The Neumann gap of a polyomino of 23 squares

· · A B · · · ·
C D E F G H I ·
· · · J K L · ·
· M N O · P Q R
S T · · · U V ·
· W · · · · · ·

With ∂ψ/∂n = 0 on the boundary of these 23 unit squares, the continuum −∇² has λ₁ = 0. Bound λ₂. How good are the upper bounds from its area and moments?

Bounds are rounded outwards (lower ones down, upper ones up). Widths and ratios come from the printed bounds.

Let m be the mean of ψ on a square. Over adjacent pairs, Σ(m − m′)² ≤ ∫|∇ψ|², and the variance within the squares is at most ∫|∇ψ|²/π². Adding the variances between and within them gives 1/λ₂ ≤ 1/a + 1/π², where a is the gap of the squares' graph Laplacian.

Dropping AE, GK, HL and UV leaves a tree. Join every pair of squares by its path. By Cauchy–Schwarz, 23/a is at most the largest total length of the paths through one link.

link | smaller side | sizes | each side's summed distances to it | total length
FJ | ABCDEFGHI | 9, 14 | 15, 44 | 9×14 + 14×15 + 9×44 = 732
JK | KLPQRUV | 7, 16 | 17, 44 | 7×16 + 16×17 + 7×44 = 692
KL | LPQRUV | 6, 17 | 11, 60 | 6×17 + 17×11 + 6×60 = 649
JO | MNOSTW | 6, 17 | 14, 48 | 6×17 + 17×14 + 6×48 = 628
LP | PQRUV | 5, 18 | 6, 77 | 5×18 + 18×6 + 5×77 = 583
NO | MNSTW | 5, 18 | 9, 65 | 5×18 + 18×9 + 5×65 = 577
MN | MSTW | 4, 19 | 5, 83 | 4×19 + 19×5 + 4×83 = 503
MT | STW | 3, 20 | 2, 102 | 3×20 + 20×2 + 3×102 = 406
PQ | QRV | 3, 20 | 2, 96 | 3×20 + 20×2 + 3×96 = 388
EF | CDE | 3, 20 | 3, 67 | 3×20 + 20×3 + 3×67 = 321
FG | GHI | 3, 20 | 3, 67 | 3×20 + 20×3 + 3×67 = 321
DE | CD | 2, 21 | 1, 87 | 2×21 + 21×1 + 2×87 = 237
GH | HI | 2, 21 | 1, 87 | 2×21 + 21×1 + 2×87 = 237
BF | AB | 2, 21 | 1, 70 | 2×21 + 21×1 + 2×70 = 203
ST | S | 1, 22 | 0, 123 | 22 + 123 = 145
TW | W | 1, 22 | 0, 123 | 22 + 123 = 145
QR | R | 1, 22 | 0, 117 | 22 + 117 = 139
QV | V | 1, 22 | 0, 117 | 22 + 117 = 139
CD | C | 1, 22 | 0, 108 | 22 + 108 = 130
HI | I | 1, 22 | 0, 108 | 22 + 108 = 130
PU | U | 1, 22 | 0, 100 | 22 + 100 = 122
AB | A | 1, 22 | 0, 91 | 22 + 91 = 113

So a ≥ 23/732 and λ₂ ≥ 0.0313. The full Laplacian has the diagonal (2, 2, 1, 2, 3, 4, 3, 3, 1, 3, 3, 3, 2, 2, 2, 3, 3, 1, 1, 3, 2, 2, 1). With 0.0609 taken off it, the pivots are 1.94, 1.42, 0.939, 0.874, 1.09, 1.54, 2.29, 2.50, 0.539, 2.05, 1.45, 0.804, 1.94, 1.42, −0.274, 4.94, 2.74, 0.574, 0.939, 1.30, 1.65, 0.516, 8.6×10⁻⁵. Only O's is negative, so a > 0.0609 and λ₂ ≥ 0.0605. From above, try a bilinear ψ with these corner values:

  ·   ·  −3  −3  −3   ·   ·   ·   ·
 −4  −4  −3  −3  −3  −5  −6  −7   ·
 −4  −4  −3  −1  −2  −5  −7  −7   ·
  ·  19  16   7   1  −7 −10 −13 −13
 23  21  17   9   6 −11 −12 −13 −13
 23  23  23   ·   · −12 −13 −13   ·
  ·  24  24   ·   ·   ·   ·   ·   ·

Summed from A to W, ∫|∇ψ|² = (0 + 0 + 0 + 6 + 16 + 16 + 40 + 16 + 4 + 280 + 208 + 76 + 88 + 448 + 204 + 82 + 34 + 0 + 16 + 136 + 12 + 4 + 6)/6 = 282, ∫ψ² = (324 + 324 + 576 + 444 + 232 + 190 + 526 + 1198 + 1642 + 190 + 478 + 1930 + 12034 + 5626 + 1290 + 3640 + 5200 + 6084 + 18232 + 15940 + 5190 + 5854 + 19884)/36 = 2973 and ∫ψ = −1/4. Without its mean, ψ gives λ₂ ≤ 0.0949. On triangles of diameter h, Crouzeix–Raviart elements with Liu's correction, and conforming linear ones, give these lower and upper bounds:

h | edges | lower | upper | width/upper | time
1 | 158 | 0.0706 | 0.0958 | 26% | 10 ms
1/2 | 592 | 0.0766 | 0.0867 | 12% | 30 ms
1/4 | 2288 | 0.0793 | 0.0834 | 4.9% | 50 ms
1/8 | 8992 | 0.0805 | 0.0821 | 1.9% | 0.4 s (also bounding λ₃ to λ₆)

From the picture's lower left corner, the centroid is (173/46, 149/46), the variances of x and y are 27145/6348 and 12793/6348, and their covariance is −10/529. So x, less its mean, gives λ₂ ≤ 0.234, which is 2.9 times the table's 0.0821. The disc of equal area (Szegő–Weinberger) gives 1.8412²π/23 ≤ 0.464, or 5.7 times.